A strict-correlation bound on the ground state of five electrons hopping on 6 sites in a row

A finite lattice model has five spin-½ electrons, at most two per site. The sites are at A 0, B 1, C 2, D 3, E 4, F 5. The softened Coulomb pair energy 500/√(r² + 9) is rounded to w = 158, 139, 118, 100, 86 at distances r = 1, 2, 3, 4, 5. A pair on one site has w = 167. A trap 47r² around C gives the rounded site energies v = A 188, B 47, C 0, D 47, E 188, F 423. With n_i counting the particles on site i, the Hamiltonian is Ĥ = T + Σ v_i n_i + W, where W is the total repulsion and T hops with amplitude −t = −50 along the bonds AB, BC, CD, DE, EF. E₀ is its lowest eigenvalue.

Bounds are rounded outwards (lower ones down, upper ones up). Gaps come from the printed numbers.

The pair energies are
    A   B   C   D   E   F
A 167 158 139 118 100  86
B     167 158 139 118 100
C         167 158 139 118
D             167 158 139
E                 167 158
F                     167

Upper bounds. Without hopping, a best configuration (list of occupied sites) is BBCCD, with repulsion 167 + 158 + 158 + 139 + 158 + 158 + 139 + 167 + 158 + 158 = 1560 and site energy 141, so E₀ ≤ 1701. A trial vector from diagonalizing 300 states of least |S_z| gives E₀ ≤ 1536.31, with ⟨n⟩ = A 0.40, B 1.39, C 1.38, D 1.34, E 0.47, F 0.02. Gaps are relative to the 164.69 that hopping gains.

Lower bounds. For any potential u, Ĥ = (T + Σ (v_i + u_i) n_i) + (W − Σ u_i n_i). The first part describes free fermions, and is at least the sum of its lowest filled levels, which are rounded down here. The second is classical, and is at least its minimum over the 126 configurations.
1. Take u = 0. The filled levels sum to −2·54.75 + 2·30.76 + 82.77 = 34.79. The classical minimum is 1192, at AACFF (tied with AADFF). So E₀ ≥ 1226.79 (gap 188%).
2. Take u = −v, which leaves bare hopping. The filled levels sum to −2·90.10 − 2·62.35 − 22.26 = −327.16. The classical minimum is 1560 + 141 = 1701, at BBCCD (tied with BCCDD). So E₀ ≥ 1373.84 (gap 98.7%).
3. Take the mean field of the trial occupations, Σ_{j≠i} w_ij ⟨n_j⟩ + 83.5⟨n_i⟩, rounded and shifted: u = (54, 43, 72, 49, 52, 0). The filled levels sum to 2·6.16 + 2·77.35 + 140.25 = 307.27. The classical minimum is 1232 − 232 = 1000, at AACEF. So E₀ ≥ 1307.27 (gap 139%).
4. Maximize over u, which is Kohn–Sham theory with the strictly correlated functional, and round: u = (78, 148, 176, 148, 78, 0). The filled levels sum to 2·106.72 + 2·168.05 + 224.86 = 774.40. The classical minimum is 1452 − 698 = 754, at ABCDD (tied with ACCDD, BBCCE, BBCCF, BBCDD and BBCDE). So E₀ ≥ 1528.40 (gap 4.8%).

Before u is rounded, mixtures of the free ground states and of the classical minima share one density, A 0.42, B 1.35, C 1.37, D 1.31, E 0.52, F 0.02 (uncertified; rounding makes them total 4.99). The determinant of the filled levels is itself a trial state, with energy at most 1537.7. The gap of 7.91 has two sources: the trial vector lies 1.00 above step 4's sum of levels and 6.91 above its classical minimum. Eight of the vector's likeliest configurations are
configuration | repulsion W | Σu | W − Σu above its minimum | probability
BBCDD | 1522 | 768 | 0 | 0.177
BBCDE | 1452 | 698 | 0 | 0.124
ABCDD | 1452 | 698 | 0 | 0.101
BCCDD | 1560 | 796 | 10 | 0.083
BBCCD | 1560 | 796 | 10 | 0.080
ABCDE | 1385 | 628 | 3 | 0.066
BCCDE | 1492 | 726 | 12 | 0.060
ABCCD | 1492 | 726 | 12 | 0.047

Changing the hopping, with u optimized anew and each gap relative to that hopping's gain:
t | E₀ ≥, with u = 0 | E₀ ≥, best u | E₀ ≤ | gap
3 | 1332.4 | 1698.855 | 1698.909 | 2.6%
10 | 1326.9 | 1685.33 | 1686.00 | 4.5%
30 | 1287.9 | 1617.88 | 1623.53 | 7.3%
50 | 1226.7 | 1528.40 | 1536.31 | 4.8%
100 | 1010.0 | 1254.49 | 1267.63 | 3.0%
300 | −164.4 | 13.85 | 30.09 | 0.97%